Ground-state bootstrap of an anharmonic well in a magnetic field

A spinless particle of unit mass and charge moves in ℝ², with ħ = 1, in a uniform field B = 0.5 across the plane. H = ½(p − A)² + V, with A = ½B(−y, x) and
  V = −(x² + y²) + 0.5(x² + y²)² − x²y² + 0.1(x² + y²)³ + 3x².
Bound the ground energy E₀ on both sides.

Bounds, including those on V and trial energies, are rounded outwards (lower ones down, upper ones up). Widths and growth factors come from the printed numbers, and keep two significant digits.

Expanded,
  H = 0.5p_x² + 0.5p_y² − 0.25xp_y + 0.25yp_x + 0.1x⁶ + 0.3x⁴y² + 0.3x²y⁴ + 0.1y⁶ + 0.5x⁴ + 0.5y⁴ + 2.03125x² − 0.96875y².
Means are averaged over the symmetries (x, y) → (−x, −y); y → −y with complex conjugation. The equations of motion are
  i[H, x] = p_x + 0.25y
  i[H, y] = p_y − 0.25x
  i[H, p_x] = 0.25p_y − 0.6x⁵ − 1.2x³y² − 0.6xy⁴ − 2x³ − 4.0625x
  i[H, p_y] = −0.25p_x − 0.6x⁴y − 1.2x²y³ − 0.6y⁵ − 2y³ + 1.9375y
and stationarity gives
  O = xy: ⟨xp_y⟩ + ⟨yp_x⟩ − 0.25⟨x²⟩ + 0.25⟨y²⟩ = 0
  O = xp_x: (80⟨p_x²⟩ + 20⟨xp_y⟩ + 20⟨yp_x⟩ − 48⟨x⁶⟩ − 96⟨x⁴y²⟩ − 48⟨x²y⁴⟩ − 160⟨x⁴⟩ − 325⟨x²⟩)/80 = 0
  O = yp_y: (80⟨p_y²⟩ − 20⟨xp_y⟩ − 20⟨yp_x⟩ − 48⟨x⁴y²⟩ − 96⟨x²y⁴⟩ − 48⟨y⁶⟩ − 160⟨y⁴⟩ + 155⟨y²⟩)/80 = 0
No operator lowers the ground energy, so ⟨O†[H, O]⟩ ≥ 0:
  O = x − iy: −⟨xp_y⟩ + ⟨yp_x⟩ + 0.25⟨x²⟩ + 0.25⟨y²⟩ + 1 ≥ 0
  O = p_x + ip_y: (−20⟨p_x²⟩ − 20⟨p_y²⟩ + 48⟨x⁵p_y⟩ − 48⟨x⁴yp_x⟩ + 96⟨x³y²p_y⟩ − 96⟨x²y³p_x⟩ + 48⟨xy⁴p_y⟩ − 48⟨y⁵p_x⟩ + 160⟨x³p_y⟩ − 160⟨y³p_x⟩ + 325⟨xp_y⟩ + 155⟨yp_x⟩ + 144⟨x⁴⟩ + 288⟨x²y²⟩ + 144⟨y⁴⟩ + 240⟨x²⟩ + 240⟨y²⟩ + 85)/80 ≥ 0
  O = p_x − ip_y: (20⟨p_x²⟩ + 20⟨p_y²⟩ − 48⟨x⁵p_y⟩ + 48⟨x⁴yp_x⟩ − 96⟨x³y²p_y⟩ + 96⟨x²y³p_x⟩ − 48⟨xy⁴p_y⟩ + 48⟨y⁵p_x⟩ − 160⟨x³p_y⟩ + 160⟨y³p_x⟩ − 325⟨xp_y⟩ − 155⟨yp_x⟩ + 144⟨x⁴⟩ + 288⟨x²y²⟩ + 144⟨y⁴⟩ + 240⟨x²⟩ + 240⟨y²⟩ + 85)/80 ≥ 0
  O = p_x − ix: (−160⟨p_x²⟩ + 40⟨xp_y⟩ − 40⟨yp_x⟩ − 96⟨x⁶⟩ − 192⟨x⁴y²⟩ − 96⟨x²y⁴⟩ − 80⟨x⁴⟩ + 288⟨x²y²⟩ + 48⟨y⁴⟩ − 170⟨x²⟩ + 405)/160 ≥ 0
  O = p_y − iy: (−160⟨p_y²⟩ + 40⟨xp_y⟩ − 40⟨yp_x⟩ − 96⟨x⁴y²⟩ − 192⟨x²y⁴⟩ − 96⟨y⁶⟩ + 48⟨x⁴⟩ + 288⟨x²y²⟩ − 80⟨y⁴⟩ + 790⟨y²⟩ − 75)/160 ≥ 0
Products of x and p are Weyl-ordered.

The lowest Landau level and V ≥ −0.429, which a sum of squares proves, give E₀ ≥ −0.179. With mixed moments, H equals 1.22 + Σ v†Gv, where the positive pivots of G's Gaussian elimination show that it is a sum of squares:
  v = (y², 1), G = [0.2728, −0.170625; −0.170625, 0.1105], pivots ≈ 0.27, 0.0038
    v†Gv = 0.2728y⁴ − 0.34125y² + 0.1105
  v = (p_y, ip_x, iy³, xy², x³, iy, x), G = [0.5, −0.0626, −0.2211, 0, 0, −0.2695, −0.125; −0.0626, 0.5, 0, 0.1283, 0.1685, 0.125, 1.061; −0.2211, 0, 0.1, −0.00722, −0.00948, 0.1136, −0.0035; 0, 0.1283, −0.00722, 0.3, 0.15, 0.02379, 0; 0, 0.1685, −0.00948, 0.15, 0.1, 0.03125, 0.25; −0.2695, 0.125, 0.1136, 0.02379, 0.03125, 0.1641, 0.2613; −0.125, 1.061, −0.0035, 0, 0.25, 0.2613, 2.53675], pivots ≈ 0.50, 0.49, 6.7×10⁻⁴, 0.27, 9.9×10⁻⁵, 0.0016, 0.0035
    v†Gv = 0.5p_x² + 0.5p_y² − 0.25xp_y + 0.25yp_x + 0.1x⁶ + 0.3x⁴y² + 0.3x²y⁴ + 0.1y⁶ + 0.5x⁴ + 0.2272y⁴ + 2.03125x² − 0.6275y² − 1.3305
So E₀ ≥ 1.22.

By themselves, squares O†O with O above weight 3 add nothing, since their leading terms can't cancel. They count in the rows that impose both ⟨O†O⟩ ≥ 0 and ⟨O†[H, O]⟩ ≥ 0. The weights are 1 for x and y and 3 for each momentum. The table has the least and greatest ⟨H⟩ that the constraints allow, for all O up to a weight, from exactly checked semidefinite duals. The width between them is relative to E₀ − min V ≈ 1.77.

constraints | free moments | lower | upper | width | seconds
squares only | 17 | 1.22 | none | — | 0.02
both, weight 3 | 17 | 1.22 | 1.63 | 0.23 | 0.06
both, weight 4 | 30 | 1.3340 | 1.372 | 0.021 | 0.1
both, weight 5 | 46 | 1.34041 | 1.3434 | 0.0017 | 0.3
both, weight 6 | 63 | 1.3408146 | 1.340906 | 5.2×10⁻⁵ | 0.9
both, weight 7 | 87 | 1.34081664 | 1.34081666 | 1.1×10⁻⁸ | 5

A trial state with 46 oscillator states a mode gives E₀ ≤ 1.34081665. With constraints left out at weight 5, each bound's distance from the opposite end of the best interval, [1.34081664, 1.34081665], grows by the factor in brackets:

restriction | lower | upper
momenta appear in no product | 1.3346 (×15) | 1.60 (×100)
no O above weight 3 mixes variables | 1.329 (×29) | 1.432 (×35)
⟨O†[H, O]⟩ ≥ 0 only to weight 4, stationarity kept | 1.3383 (×6.2) | 1.3482 (×2.9)
⟨O†O⟩ only to weight 4 | 1.3386 (×5.5) | 1.364 (×9.0)

With ⟨H⟩ at most the trial state's energy, the constraints bound other means, beside uncertified values.

mean of | certified at weight 5 | an optimum with squares only
L = xp_y − yp_x | [0.02325, 0.02424] | 0.078
x² + y² | [0.6429, 0.6467] | 0.83
x² − y² | [−0.2425, −0.2385] | −0.43
(x² + y²)² | [0.7591, 0.7635] | 0.77

The trial states (x + iy)ᵐ exp(−(x² + y²)/4v) have energies
  m = 0: 0.25/v + 1.0625v + 3v² + 4.8v³ ≤ 1.525 at v = 0.26
  m = 1: 0.5/v − 0.25 + 2.125v + 9v² + 19.2v³ ≤ 3.123 at v = 0.23
At B = 0, weight 5 and a trial state put the ground energy in [1.32313, 1.32358], so the diamagnetic shift is in [0.017236, 0.017687]. In other fields, at weight 5:

B | E₀ | ⟨xp_y − yp_x⟩
0.25 | [1.3274, 1.3307] | [0.0111, 0.0122]
0.75 | [1.3618, 1.3645] | [0.0342, 0.0369]
1 | [1.3914, 1.3939] | [0.0463, 0.0496]